Order of two Bloch levels at k = (0, 1/2, 0) in a monoclinic lattice with space group Pc

A particle in the infinite continuum has H = −∇² + V, with

V = −0.3 C₁ + 0.3 C₂ + 0.4 C₃ − 0.3 C₄
C₁ = cos x
C₂ = sin x
C₃ = cos x cos y
C₄ = sin y cos z

The coordinates are the phases bᵢ·r of the cell's reciprocal basis, so ∇² = ∂x² + 0.5∂x∂z + 1.25∂y² + 1.5∂z², with energies in units of ħ²b₁²/2m. Reciprocal vectors G = (h, j, l) have integer entries, and |G|² = h² + 0.5hl + 1.25j² + 1.5l².

At Bloch vector k = (0, 1/2, 0), sector A is odd under (x, y, z) → (x, −y, z + π). Sector B is even under (x, −y, z + π). Bound their lowest levels, E_A and E_B, and Δ = E_B − E_A.

Bounds are rounded outwards (lower ones down, upper ones up). Percentages, and bounds on Δ for this V, come from the printed numbers.

Term by term V ≥ −(0.3×1 + 0.3×1 + 0.4×1 + 0.3×1) = −1.3, and subdividing the cell proves V ≥ v = −0.87.

Sector A has symmetrized waves of kinetic energy 0.3125, 1.3125, 1.3125, …, of which 14 are needed.

function | kinetic energy t | mean square
f₁ = sin(y/2) | 0.3125 | 1/2
f₂ = sin x sin(y/2) | 1.3125 | 1/4
f₃ = cos x sin(y/2) | 1.3125 | 1/4
f₄ = cos(y/2) cos z | 1.8125 | 1/4
f₅ = cos(x − z) cos(y/2) | 2.3125 | 1/4
f₆ = sin(3y/2) | 2.8125 | 1/2
f₇ = cos(x + z) cos(y/2) | 3.3125 | 1/4
f₈ = cos x sin(3y/2) | 3.8125 | 1/4
f₉ = sin 2x sin(y/2) | 4.3125 | 1/4
f₁₀ = cos 2x sin(y/2) | 4.3125 | 1/4
f₁₁ = cos(3y/2) cos z | 4.3125 | 1/4
f₁₂ = cos(x − z) cos(3y/2) | 4.8125 | 1/4
f₁₃ = cos(x + z) cos(3y/2) | 5.8125 | 1/4
f₁₄ = cos 2x sin(3y/2) | 6.8125 | 1/4

C₁f₁ = f₃
C₂f₁ = f₂
C₃f₁ = −(1/2) f₃ + (1/2) f₈
C₄f₁ = (1/2) f₄ − (1/2) f₁₁
Vf₁ = 0.3 f₂ − 0.5 f₃ − 0.15 f₄ + 0.2 f₈ + 0.15 f₁₁
C₁f₃ = (1/2) f₁ + (1/2) f₁₀
C₂f₃ = (1/2) f₉
C₃f₃ = −(1/4) f₁ + (1/4) f₆ − (1/4) f₁₀ + (1/4) f₁₄
C₄f₃ = (1/4) f₅ + (1/4) f₇ − (1/4) f₁₂ − (1/4) f₁₃
Vf₃ = −0.25 f₁ − 0.075 f₅ + 0.1 f₆ − 0.075 f₇ + 0.15 f₉ − 0.25 f₁₀ + 0.075 f₁₂ + 0.075 f₁₃ + 0.1 f₁₄

So f₁ has energy θ = 0.3125, and squared couplings (after normalization) w₂ = 0.3²/2 = 0.045, w₃ = 0.5²/2 = 0.125, w₄ = 0.15²/2 = 0.01125, w₈ = 0.2²/2 = 0.02 and w₁₁ = 0.15²/2 = 0.01125. Orthogonal to f₁ and f₃, H ≥ t + v ≥ 1.3125 − 0.87 = 0.4425. So E = 0.065 is a lower bound if the Schur complement of H − E on f₁ and f₃ is nonnegative. Each other function lowers that by at most the product of its couplings over t + v − E, which leaves 1/2 × [[a, b], [b, c]], with
a = 0.2475 − 0.045/0.3775 − 0.01125/0.8775 − 0.02/2.8775 − 0.01125/3.3775 ≥ 0.1051
c = 0.62375 − 0.0028125/1.3775 − 0.01/1.8775 − 0.0028125/2.3775 − 0.0425/3.3775 − 0.0028125/3.8775 − 0.0028125/4.8775 − 0.005/5.8775 ≥ 0.6004
b = −0.25
As a > 0 and ac ≥ b², E_A ≥ 0.065. From above, f₁ + u f₃ has energy (0.3125 − 0.5 u + 0.65625 u²)/(1 + 0.5 u²), and u = 0.45 gives E_A ≤ 0.201.

Sector B starts at t = 0.3125, 1.3125, 1.3125, …, of which 13 are needed.

function | t | mean square
g₁ = cos(y/2) | 0.3125 | 1/2
g₂ = cos x cos(y/2) | 1.3125 | 1/4
g₃ = sin x cos(y/2) | 1.3125 | 1/4
g₄ = sin(y/2) cos z | 1.8125 | 1/4
g₅ = sin(x − z) sin(y/2) | 2.3125 | 1/4
g₆ = sin(x + z) sin(y/2) | 3.3125 | 1/4
g₇ = cos x cos(3y/2) | 3.8125 | 1/4
g₈ = cos 2x cos(y/2) | 4.3125 | 1/4
g₉ = sin 2x cos(y/2) | 4.3125 | 1/4
g₁₀ = sin(3y/2) cos z | 4.3125 | 1/4
g₁₁ = sin(x − z) sin(3y/2) | 4.8125 | 1/4
g₁₂ = sin(x + z) sin(3y/2) | 5.8125 | 1/4
g₁₃ = sin 2x cos(3y/2) | 6.8125 | 1/4

C₁g₁ = g₂
C₂g₁ = g₃
C₃g₁ = (1/2) g₂ + (1/2) g₇
C₄g₁ = (1/2) g₄ + (1/2) g₁₀
Vg₁ = −0.1 g₂ + 0.3 g₃ − 0.15 g₄ + 0.2 g₇ − 0.15 g₁₀
C₁g₃ = (1/2) g₉
C₂g₃ = (1/2) g₁ − (1/2) g₈
C₃g₃ = (1/4) g₉ + (1/4) g₁₃
C₄g₃ = (1/4) g₅ + (1/4) g₆ + (1/4) g₁₁ + (1/4) g₁₂
Vg₃ = 0.15 g₁ − 0.075 g₅ − 0.075 g₆ − 0.15 g₈ − 0.05 g₉ − 0.075 g₁₁ − 0.075 g₁₂ + 0.1 g₁₃

Here θ = 0.3125, and w₂ = 0.1²/2 = 0.005, w₃ = 0.3²/2 = 0.045, w₄ = 0.15²/2 = 0.01125, w₇ = 0.2²/2 = 0.02 and w₁₀ = 0.15²/2 = 0.01125. Keeping g₁ and g₃, with E = 0.221 below 1.3125 − 0.87:
a = 0.0915 − 0.005/0.2215 − 0.01125/0.7215 − 0.02/2.7215 − 0.01125/3.2215 ≥ 0.0424
c = 0.54575 − 0.0028125/1.2215 − 0.0028125/2.2215 − 0.0125/3.2215 − 0.0028125/3.7215 − 0.0028125/4.7215 − 0.005/5.7215 ≥ 0.536
b = 0.15
As a > 0 and ac ≥ b², E_B ≥ 0.221. From above, g₁ + u g₃ has energy (0.3125 + 0.3 u + 0.65625 u²)/(1 + 0.5 u²), and u = −0.29 gives E_B ≤ 0.270.

So far 0.02 ≤ Δ ≤ 0.205, which already puts A lower. Now let P project on a sector's n functions of least kinetic energy, listed above or not. Ritz's upper bound ignores the rest. Schur's lower bound keeps the couplings to them, but lowers V to −0.87 among them. Aronszajn's lowers W = V + 0.87 ≥ 0 to WP(PWP)⁻¹PW, and also bounds the second level, which Temple's inequality needs.

sector | n | Ritz (upper) | Schur | Aronszajn | Temple | (upper − best lower)/splitting | time
A | 1 | 0.32 | −0.06 | 0.02 | −1.33 | 295% | 4 ms
A | 3 | 0.165 | 0.137 | 0.139 | 0.096 | 26% | 4 ms
A | 7 | 0.158 | 0.143 | 0.144 | 0.119 | 14% | 5 ms
A | 16 | 0.14726 | 0.14630 | 0.14634 | 0.14318 | 0.90% | 6 ms
A | 37 | 0.146470 | 0.146447 | 0.146447 | 0.146291 | 0.023% | 11 ms
A | 83 | 0.14644904 | 0.14644897 | 0.14644897 | 0.14644813 | 6.9×10⁻⁵% | 24 ms
B | 1 | 0.32 | 0.12 | 0.15 | −0.40 | 167% | 5 ms
B | 3 | 0.265 | 0.238 | 0.239 | 0.200 | 26% | 4 ms
B | 7 | 0.258 | 0.245 | 0.245 | 0.224 | 13% | 6 ms
B | 16 | 0.24848 | 0.24812 | 0.24813 | 0.24678 | 0.34% | 5 ms
B | 37 | 0.248195 | 0.248180 | 0.248180 | 0.248073 | 0.015% | 9 ms
B | 83 | 0.24818134 | 0.24818131 | 0.24818131 | 0.24818093 | 2.9×10⁻⁵% | 23 ms

Hence 0.10173227 ≤ Δ ≤ 0.10173237, and A is lower. Among all the levels at this k (uncertified), E_A is band 1 and E_B is band 2.

First-order perturbation theory gives Δ = 0, missing the splitting. Second order gives 0.3125 − 0.17/1 − 0.01125/1.5 − 0.02/3.5 − 0.01125/4 ≈ 0.1265 for A, which is provably too low, by about 20% of |Δ|. For B it gives 0.3125 − 0.05/1 − 0.01125/1.5 − 0.02/3.5 − 0.01125/4 ≈ 0.2465, which is provably too low, by about 1.7% of |Δ|.

With λV in place of V, the two unrounded second-order sums predict Δ ≈ 0.12 λ².

λ | predicted | certified Δ
−1 | 0.120 | [0.101, 0.102]
0.25 | 0.00750 | [0.00740, 0.00741]
0.5 | 0.0300 | [0.0286, 0.0287]
1 | 0.120 | [0.101, 0.102]
2 | 0.480 | [0.299, 0.300]
4 | 1.92 | [0.648, 0.649]